Bound states of a waveguide junction with three leads

← A · · ·
· B C · ↑
D E F G H
I · J · ↓
K · L · ·

The lettered columns are 1, 2, 2, 1 and 2 wide, and the rows, from the top, 2, 1, 2, 2 and 2 high. Each arrow continues its row or column to infinity. With hard walls, bound the eigenvalues λₙ of −∇² below the continuum.

Bounds are rounded outwards (lower ones down, upper ones up). Gaps and binding energies come from the printed numbers.

The leads are 2 wide, so the continuum's edge is π²/4 = 2.467401. Hersch's method gives each shared border its own number p, and adds p∫ψ² over that border to the energy on one side and −p∫ψ² on the other, which changes nothing in total. Each piece then separates into intervals with these Robin coefficients at their ends (∞ at walls), and λ₁ is at least the lowest piece's level. The table gives each interval's two coefficients and its ground state, with rounded constants and coordinates measured within the piece, and adds up the exact levels, each rounded down.

piece | x ends: ground state | y ends: ground state | level ≥
A | (1.17, ∞): sin(1.18(2−x)) | (−0.7, ∞): sinh(0.570(2−y)) | 1.384 − 0.326 = 1.058
B | (∞, 0.5): sin(1.01x) | (−0.4, 0.7): sin(0.135(1−y) + 0.19) | 1.028 + 0.018 = 1.046
C | (−0.5, ∞): (2−x) | (−0.6, ∞): sin(1.05(1−y)) | 1.108
D | (∞, −1.2): sinh(0.790x) | (2.9, ∞): sin(1.35(2−y)) | −0.625 + 1.829 = 1.204
E | (1.2, −0.2): sin(0.392x + 0.32) | (∞, 0.4): sin(0.979y) | 0.153 + 0.959 = 1.112
F | (0.2, 1): sin(0.648(2−x) + 0.57) | (1.1, 0.6): cos(0.795y − 0.94) | 0.419 + 0.632 = 1.051
G | (−1, 0.3): cosh(1.13(1−x) + 0.27) | (∞, ∞): sin(πy/2) | −1.275 + 2.467 = 1.192
H | (−0.3, ∞): sin(0.526(2−x)) | (1.17, 1.17): cos(0.910y − 0.91) | 0.277 + 0.827 = 1.104
I | (∞, ∞): sin(πx) | (2.9, −2.9): exp(2.9y) | 9.869 − 8.410 = 1.459
J | (∞, ∞): sin(πx/2) | (1.2, −1.1): sinh(1.10y + 1.6) | 2.467 − 1.208 = 1.259
K | (∞, ∞): sin(πx) | (∞, −2.9): sinh(2.90y) | 9.869 − 8.410 = 1.459
L | (∞, ∞): sin(πx/2) | (∞, −1.2): sinh(1.18y) | 2.467 − 1.390 = 1.077

The leads at A and H, with p = −1.17, have π²/4 − 1.17² ≥ 1.098. So λ₁ ≥ 1.046.

Cutting off a lead 1.5 widths down with a Robin wall of coefficient κ leaves a tail that costs at least its threshold minus κ². So λₙ is at least the smaller of that and the cut region's n-th level, which finite elements bound by Lehmann–Goerisch. The same functions, with tails that decay at the rate κ, give upper bounds. Binding is the edge minus the upper bound.

n | κ | lower | upper | binding/edge | gap/binding
1 | 1.105 | 1.24597 | 1.24600 | 49.5% | 0.0025%
2 | 0.7312 | 1.93252 | 1.93262 | 21.7% | 0.019%
3 | 0.5101 | 2.20698 | 2.20706 | 10.6% | 0.031%

Neumann cuts at the arrows' tails leave level 4 at or above 2.513, so exactly three levels lie below the edge. The maps give the trial probabilities in percent (uncertified), with the sign of ψ, or ± where both signs matter.

n = 1, with under 1% in the leads:
 ·  2  ·  ·  ·
 · 11  7  ·  ·
 1 29 44  2  1
<1  ·  3  ·  ·
<1  · <1  ·  ·

n = 2, with 15% in the leads:
  ·  −5   ·   ·   ·
  ·  −6  <1   ·   ·
 −1  −9  +9 +13 +40
 <1   ·  +2   ·   ·
 <1   ·  <1   ·   ·

n = 3, with 20% in the leads:
  · +18   ·   ·   ·
  · +10  ±1   ·   ·
 +1  +6 −18  ±1 +19
 <1   ·  −6   ·   ·
 <1   ·  <1   ·   ·